A spin glass with local fields on the kagome lattice, repeating every 27 sites

The infinite kagome lattice consists of the integer points (x, y) with x and y not both even, with metric R² = x² + xy + y². Spins σ = ±1 have H = −Σ J σσ′ − Σ η σ, with bonds on the pairs at R² = 1. The couplings have periods (6,0) and (0,6). A cell's sites are a (1,0), b (3,0), c (5,0), d (0,1), e (1,1), f (2,1), g (3,1), h (4,1), i (5,1), j (1,2), k (3,2), l (5,2), m (0,3), n (1,3), o (2,3), p (3,3), q (4,3), r (5,3), s (1,4), t (3,4), u (5,4), v (0,5), w (1,5), x (2,5), y (3,5), z (4,5), A (5,5). Two letters name a bond, which may cross into the next cell. Unless listed, J = 1 and η = 0.

Sample 1: J = −1 on ae, bz, jm, sw, tx, vA; η = −1 on r; η = 1 on b; η = −2 on a, e, j, l, x; η = 2 on A.
Sample 2: J = −1 on aw, by, gk, lr, mu, pq; η = −1 on g, q; η = 1 on e, u; η = −2 on d, l, s, t, w, y, A; η = 2 on c, p.
Sample 3: J = −1 on ax, lq, ns, ru; η = −1 on e, k, m, z; η = 1 on l, n; η = −2 on r, u; η = 2 on d, f.
Sample 4: J = −1 on dl, ef, hi, ru, vw; η = −1 on m, r; η = 1 on f, y; η = −2 on j, n, u, x.

Bound each sample's ground-state energy per cell, E₀, over all configurations of the infinite lattice.

Per cell, E = −S + 2W, where S is the sum of the strengths |J| and |η|, and W is that sum over the broken (positive) terms. A loop with a negative product of J, or a path [a…b] with a negative product of J and its two end fields, must break one of these terms. If such loops and paths are weighted so that those through each term add to at most its strength, their total weight is at most W. Those tried here repeat no letter, paths have at most 6 terms, and loops must close in the infinite lattice.

Sample 1 has S = 68. Its shortest candidates have 3 terms ([ae], ade, byz, cvA, jmn, svw, txy), and the best weights give W ≥ 6. Breaking ae, by, cv, jm, sv, tx in every cell would pay for these, but gives [bfj] no break. Allowing up to 4, 5, 6 terms (15, 36, 89 candidates) gives 8, 17/2, 9.
The certificate puts weight 1 on ade, byz, cvA, jmn, svw, txy, [bfj], [ruzA], [lrmuA]. So E₀ ≥ −68 + 2·9 = −50.
Setting σ = −1 on the whole cell breaks ae, bz, jm, sw, tx, vA, b, A (a single letter is a field), so W = 9 and E₀ = −50. The shortest loops and paths proved 67% of W.

Sample 2 has S = 76. Its shortest candidates have 3 terms ([cA], [de], [pt], [uA], awx, byz, ghk, lqr, mru, pqt), and the best weights give W ≥ 9. Breaking aw, by, cA, de, gh, lq, mr, pt, uA in every cell would pay for these, but gives [cil] no break. Allowing up to 4, 5 terms (29, 83 candidates) gives 11, 12.
The certificate puts weight 1 on awx, byz, ghk, lqr, mru, pqt, [cA], [de], [uA], [cvw], [pons], [pkos]. So E₀ ≥ −76 + 2·12 = −52.
Setting σ = +1 only on k, p breaks aw, by, hk, ko, lr, mu, op, pt, c, e, u, so W = 12 and E₀ = −52. The shortest loops and paths proved 75% of W.

Sample 3 has S = 68. Its shortest candidates have 3 terms ([de], [ef], [lr], [mn], [ru], awx, lqr, mru, nos), and the best weights give W ≥ 6. Breaking aw, lr, mn, no, ru, e in every cell would pay for these, but gives [fbz] no break. Allowing up to 4, 5, 6 terms (25, 51, 115 candidates) gives 8, 19/2, 10.
The certificate puts weight 1 on awx, mru, nos, [de], [lr], [mn], [fbz], [fgk], hilqpk, [dicAu]. So E₀ ≥ −68 + 2·10 = −48.
Setting σ = −1 on the whole cell breaks ax, lq, ns, ru, d, f, l, n, so W = 10 and E₀ = −48. The shortest loops and paths proved 60% of W.

Sample 4 has S = 66. Its shortest candidates have 3 terms ([fj], [ru], [xy], chi, dil, efj, mru, svw), and the best weights give W ≥ 6. Breaking ch, di, fj, ru, sv, xy in every cell would pay for these, but gives [uzy] no break. Allowing up to 4, 5 terms (14, 29 candidates) gives 6, 7.
The certificate puts weight 1 on chi, dil, efj, mru, svw, [xy], [fbzu]. So E₀ ≥ −66 + 2·7 = −52.
Setting σ = −1 on the whole cell breaks dl, ef, hi, ru, vw, f, y, so W = 7 and E₀ = −52. The shortest loops and paths proved 86% of W.

All this took 0.3 s, with the cell's loops and paths already listed.